One electron on the bare nuclei of C₃H₄FN (SMILES N#CCCF)

The 9 nuclei of C₃H₄FN are fixed by this idealized Z-matrix, in bohr and degrees:
N1
C2 N1 2.2
C3 C2 2.75 N1 180
C4 C3 2.85 C2 111
F5 C4 2.55 C3 109 C2 180
H6 C3 2.05 C2 110 C4 120
H7 C3 2.05 C2 110 C4 −120
H8 C4 2.05 C3 112 C2 −60
H9 C4 2.05 C3 112 C2 60
One nonrelativistic electron in ℝ³ has H = −½Δ − Σ Zᵢ/rᵢ in atomic units. We enclose the deepest levels of this ion, C₃H₄FN³⁷⁺.

Bounds are rounded outwards (lower ones down, upper ones up). Percentages come from the printed numbers.

Near a nucleus Z, the other 8 attract by Φ + U₁ + U₂ + …, where the multipole Uₗ has the angular mean square (Mₗrˡ)²/(2l+1), so M₁ is the field. Its 1s level should be near e = −Z²/2 − Φ. Distances are shown rounded, but all sums use them unrounded.
N1: Φ = 6/2.2 + 6/4.95 + 6/6.54 + 9/8.90 + 2×1/5.97 + 2×1/6.73 ≈ 6.501, so e ≈ −31.001. The fields, 1.2 from C2, 0.24 from C3, 0.14 from C4, 0.11 from F5 and 4 more, combine to M₁ = 1.81; M₂ = 0.652 and M₃ = 0.270.
C2: Φ = 7/2.2 + 6/2.75 + 6/4.62 + 9/6.82 + 2×1/3.95 + 2×1/5.15 ≈ 8.877, so e ≈ −26.877. The fields, 1.4 from N1, 0.79 from C3, 0.28 from C4, 0.19 from F5 and 4 more, combine to M₁ = 0.272; M₂ = 1.02 and M₃ = 0.188.
C3: Φ = 7/4.95 + 6/2.75 + 6/2.85 + 9/4.40 + 2×1/2.05 + 2×1/4.09 ≈ 9.212, so e ≈ −27.212. The fields, 0.79 from C2, 0.74 from C4, 0.46 from F5, 0.29 from N1 and 4 more, combine to M₁ = 0.886; M₂ = 0.328 and M₃ = 0.246.
C4: Φ = 7/6.54 + 6/4.62 + 6/2.85 + 9/2.55 + 2×1/4.002 + 2×1/2.05 ≈ 9.481, so e ≈ −27.481. The fields, 1.4 from F5, 0.74 from C3, 0.28 from C2, 0.24 from H8 and 4 more, combine to M₁ = 1.02; M₂ = 0.458 and M₃ = 0.326.
F5: Φ = 7/8.90 + 6/6.82 + 6/4.40 + 6/2.55 + 2×1/4.85 + 2×1/3.74 ≈ 6.329, so e ≈ −46.829. The fields, 0.92 from C4, 0.31 from C3, 0.13 from C2, 0.088 from N1 and 4 more, combine to M₁ = 1.57; M₂ = 0.445 and M₃ = 0.147.

Cutting space into disjoint balls and their exterior, with Neumann conditions, lowers every level. For a nucleus alone in a ball of radius d, the slopes of hydrogen's regular s and p solutions at Zd give floors, in units of Z²: F (d = 1.2) has its first two levels above −0.501×81 and −0.136×81; N (d = 0.8) has its first two levels above −0.503×49 and −0.181×49; C (d = 0.9) has its first two levels above −0.504×36 and −0.183×36; H (d = 0.6) has no level under −2.557. In F5's ball the others attract by at most Σ Z/(distance − 1.2) ≈ 7/7.70 + 6/5.62 + 6/3.20 + 6/1.35 + 2×1/3.65 + 2×1/2.54, which rounds up to 9.7. The exterior's potential is harmonic, so it is lowest on some ball's surface. For each ball, here are that attraction, the floors under its first two levels, and the floor under the potential on its surface.
ball | others | first | second | surface
N1 | 8.7 | −33.4 | −17.6 | −17.5
C2 | 12.9 | −31.1 | −19.5 | −19.6
C3 | 13.0 | −31.2 | −19.6 | −19.7
C4 | 13.8 | −32.0 | −20.4 | −20.5
F5 | 9.7 | −50.3 | −20.8 | −17.2
H6 (the worst H) | 12.0 | −14.6 | – | −13.7
So at most 5 levels lie under ρ = −20.8, set by F5's second level, and the ground energy is at least −50.3, against −722 for the united atom.

With that count, Temple's lower bound lies about σ²/(−20.8 − e) under the energy of a trial function with variance σ². A plain 1s has σ² ≈ M₁²/Z² + 9M₂²/2Z⁴ + 45M₃²/Z⁶. The factor 1 + Σ Uₗ(1/(lZ²) + r/((l+1)Z)), over l ≤ L, cancels those multipoles and gains about 9M₁²/4Z⁴ + 15M₂²/2Z⁶ + 525M₃²/8Z⁸.
N1: σ² ≈ 1.81²/49 + 0.652²/534 + 0.270²/2614 ≈ 0.068, and with every remainder bounded it is at most 0.069, costing 0.069/10.2 = 0.0068. Polarizing gains 0.0031 + 2.7×10⁻⁵ + 8.3×10⁻⁷, and leaves σ² ≤ 0.0013, 0.00014, 9.1×10⁻⁵ for L = 1, 2, 3.
C2: σ² ≈ 0.272²/36 + 1.02²/288 + 0.188²/1037 ≈ 0.0057, and with every remainder bounded it is at most 0.0060, costing 0.0060/6.08 = 0.00099. Polarizing gains 0.00013 + 0.00017 + 1.4×10⁻⁶, and leaves σ² ≤ 0.0039, 9.2×10⁻⁵, 4.6×10⁻⁵ for L = 1, 2, 3.
C3: σ² ≈ 0.886²/36 + 0.328²/288 + 0.246²/1037 ≈ 0.022, and with every remainder bounded it is at most 0.023, costing 0.023/6.41 = 0.0036. Polarizing gains 0.0014 + 1.7×10⁻⁵ + 2.4×10⁻⁶, and leaves σ² ≤ 0.00049, 0.00011, 2.7×10⁻⁵ for L = 1, 2, 3.
C4: σ² ≈ 1.02²/36 + 0.458²/288 + 0.326²/1037 ≈ 0.030, and with every remainder bounded it is at most 0.031, costing 0.031/6.68 = 0.0046. Polarizing gains 0.0018 + 3.4×10⁻⁵ + 4.2×10⁻⁶, and leaves σ² ≤ 0.00096, 0.00020, 5.3×10⁻⁵ for L = 1, 2, 3.
F5: σ² ≈ 1.57²/81 + 0.445²/1458 + 0.147²/11810 ≈ 0.031, and with every remainder bounded it is at most 0.031, costing 0.031/26.0 = 0.0012. Polarizing gains 0.00085 + 2.8×10⁻⁶ + 3.3×10⁻⁸, and leaves σ² ≤ 0.00018, 8.0×10⁻⁶, 5.6×10⁻⁶ for L = 1, 2, 3.

Lehmann's method treats the 5 functions together: if (H−λ)(H−ρ) is negative on the span of m of them, m levels lie between λ and ρ. Terms between sites are bounded by Cauchy–Schwarz. This and Ritz's upper bounds take 0.5 s of interval arithmetic. The table has each level's enclosure without polarization, its widths before rounding as L grows, and the best enclosure.
level | near | L=0 | widths at L=1, 2, 3 | best | width/Φ
1 | F5 | [−46.8306, −46.8293] | 7×10⁻⁶, 3×10⁻⁷, 2×10⁻⁷ | [−46.8302455, −46.8302453] | 3×10⁻⁶%
2 | N1 | [−31.0075, −31.0007] | 0.0001, 1×10⁻⁵, 8×10⁻⁶ | [−31.003914, −31.003905] | 0.0001%
3 | C4 | [−27.4853, −27.4807] | 0.0001, 3×10⁻⁵, 9×10⁻⁶ | [−27.482612, −27.482602] | 0.0001%
4 | C3 | [−27.2154, −27.2118] | 8×10⁻⁵, 2×10⁻⁵, 6×10⁻⁶ | [−27.213203, −27.213196] | 8×10⁻⁵%
5 | C2 | [−26.87809, −26.87710] | 0.0006, 2×10⁻⁵, 1×10⁻⁵ | [−26.87742, −26.87739] | 0.0003%

The C levels spread over at least 0.605, from C4 up to C2. To more digits N1's e is in [−31.0007771, −31.0007770], so level 2 lies between 0.00312 and 0.00314 below it. The balls' −50.3 was 7.4% too low.